Confining the equilibrium size of ¹A₁ in two electrons on four charges 3/4 (triangle with a tail)

Two electrons move in the continuum around fixed point charges: X(1), X(2) and X(3) form an equilateral triangle of side R, and X(4) is a distance R beyond X(3), on the line from the triangle's centre. In atomic units Ĥ = h₁ + h₂ + 1/r₁₂ + C/R, with h = −∇²/2 − (3/4)/r_X(1) − (3/4)/r_X(2) − (3/4)/r_X(3) − (3/4)/r_X(4). Here C/R is the centres' exact repulsion, so C is 4·(9/16)/1 + 2·(9/16)/1.932 ≈ 2.832. The point group is C2v, with X(1) at (0, 0.50, −0.68)R, X(2) at (0, −0.50, −0.68)R, X(3) at (0, 0, 0.18)R and X(4) at (0, 0, 1.18)R. E(R) is the lowest level in ¹A₁ (totally symmetric). Where is its minimum, with the shape held fixed?

Bounds are rounded outwards (lower ones down, upper ones up), C is rounded down in the bound for small R, and each chord's constant term comes from its rounded slope. Gaps and percentages come from the printed numbers, and the gaps are rounded up.

At each size, h is replaced by certified lower bounds on its levels, and 1/r₁₂ by the smaller (Q r₁₂ Q)⁻¹ on a set Q of orbital pairs. That is Bazley's lower bound on E, and it also gives a ρ below the next level. A normalized ψ of K correlated Gaussians gives the upper bound λ, with residual r = (Ĥ − λ)ψ. For a shift c that makes Ĥ + c positive, (Ĥ − E)(Ĥ − ρ)/(Ĥ + c) ≥ 0. This weighted form of Temple's inequality puts E within the gap μ(ρ + c)/(ρ − λ) of λ, for a certified μ ≥ ⟨r|(Ĥ + c)⁻¹|r⟩, rounded up far enough to cover the rounding of λ. An uncertified scan with a small basis locates the well and guides the choice of sizes. At R = 1.83, where ρ = −0.525 and c = 2.483:

K | λ | weighted gap
8 | −0.877 | 0.0239·1.958/0.352 ≤ 0.133
16 | −0.8848 | 0.00612·1.958/0.3598 ≤ 0.0334
32 | −0.88679 | 0.00130·1.958/0.36179 ≤ 0.00704
64 | −0.887209 | 0.000172·1.958/0.362209 ≤ 0.000930
128 | −0.887263 | 1.99×10⁻⁵·1.958/0.362263 ≤ 0.000108
256 | −0.8872692 | 2.27×10⁻⁶·1.958/0.3622692 ≤ 0.0000123

The well's lowest upper bound is U = −0.8872692, at R = 1.83. Other sizes, each with its own c, can do with fewer Gaussians where they lie well above that:

R | Bazley | ρ | K | λ | weighted gap | best lower bound L | seconds
1.1 | −0.7572 | −0.054 | 32 | −0.72995 | 0.00104·3.272/0.67595 ≤ 0.00504 | −0.73499 | 6.8
1.62 | −0.8970 | −0.453 | 128 | −0.880618 | 1.79×10⁻⁵·2.499/0.427618 ≤ 0.000105 | −0.880723 | 22
1.775 | −0.9016 | −0.509 | 256 | −0.8869325 | 2.34×10⁻⁶·2.276/0.3779325 ≤ 0.0000141 | −0.8869466 | 67
1.811 | −0.9018 | −0.520 | 256 | −0.8872463 | 2.29×10⁻⁶·1.987/0.3672463 ≤ 0.0000124 | −0.8872587 | 70
1.83 | −0.9011 | −0.525 | 256 | −0.8872692 | 2.27×10⁻⁶·1.958/0.3622692 ≤ 0.0000123 | −0.8872815 | 72
1.84 | −0.9019 | −0.528 | 256 | −0.8872439 | 2.41×10⁻⁶·1.963/0.3592439 ≤ 0.0000132 | −0.8872571 | 57
1.88 | −0.9008 | −0.538 | 256 | −0.8869024 | 2.64×10⁻⁶·1.926/0.3489024 ≤ 0.0000146 | −0.8869170 | 57
2.07 | −0.8936 | −0.577 | 128 | −0.881036 | 2.25×10⁻⁵·1.785/0.304036 ≤ 0.000133 | −0.881169 | 18
3 | −0.8223 | −0.645 | 64 | −0.81335 | 0.000223·1.481/0.16835 ≤ 0.00197 | −0.81532 | 8.2
6.5 | −0.6390 | −0.603 | 8 | −0.626 | 0.0102·1.532/0.023 ≤ 0.680 | −0.6390 | 5.0
14 | −0.5855 | −0.569 | 8 | −0.5827 | 0.00375·1.799/0.0137 ≤ 0.4925 | −0.5855 | 9.1

Scaling lengths by R turns R²Ĥ into a kinetic energy plus R times a fixed potential, so R²E is concave and lies above its chords. Between sizes a and b, R²(E − U) is therefore at least its own chord less |U|(R − a)(b − R). Give each size with L > U the reach w = R√((L − U)/|U|), rounded down. By Cauchy–Schwarz, E stays above U between two sizes whose reaches add up to more than the step between them:

R | L − U | w | w + next w, against the step
1.1 | 0.1522792 | 0.455 | 0.594 > 0.52
1.62 | 0.0065462 | 0.139 | 0.1728 > 0.155
1.775 | 0.0003226 | 0.0338 | 0.04002 > 0.036
1.811 | 0.0000105 | 0.00622 | —
1.83 | −0.0000123 | no reach | —
1.84 | 0.0000121 | 0.00679 | 0.04419 > 0.04
1.88 | 0.0003522 | 0.0374 | 0.2084 > 0.19
2.07 | 0.0061002 | 0.171 | 1.025 > 0.93
3 | 0.0719492 | 0.854 | 4.284 > 3.5
6.5 | 0.2482692 | 3.43 | 11.59 > 7.5
14 | 0.3017692 | 8.16 | —

For small R, uniting the centres and dropping the electrons' repulsion (1s², charge 3) gives E ≥ −9 + 2.8323/R, which is at least 0.44 up to R = 0.3. Its reach there is 0.366, and 0.821 > 0.8 joins it to R = 1.1. For large R, the lowest level of h is above −0.4423 at R = 14 and never falls on stretching (Lieb and Simon), so from there on E ≥ −0.8846 > U. Over all R, then, E is lowest between R = 1.811 and 1.84 (±0.79%). The chords there, rounded down to R²E ≥ 2.9477686 − 3.2345277R and 2.9725369 − 3.2480623R, keep E above −0.887296 and −0.887282, so that minimum is in [−0.887296, −0.8872692]. The minimum is between 0.3247692 and 0.324796 below separated centres with one 1s electron on a charge 3/4 and one 1s electron on another charge 3/4 (−9/32 − 9/32 = −0.5625), a depth known to ±0.0041%. Other ways of breaking up, or of changing shape, may lie lower. Bazley's bounds alone first exceed U at R = 1.1 and 3, going outwards.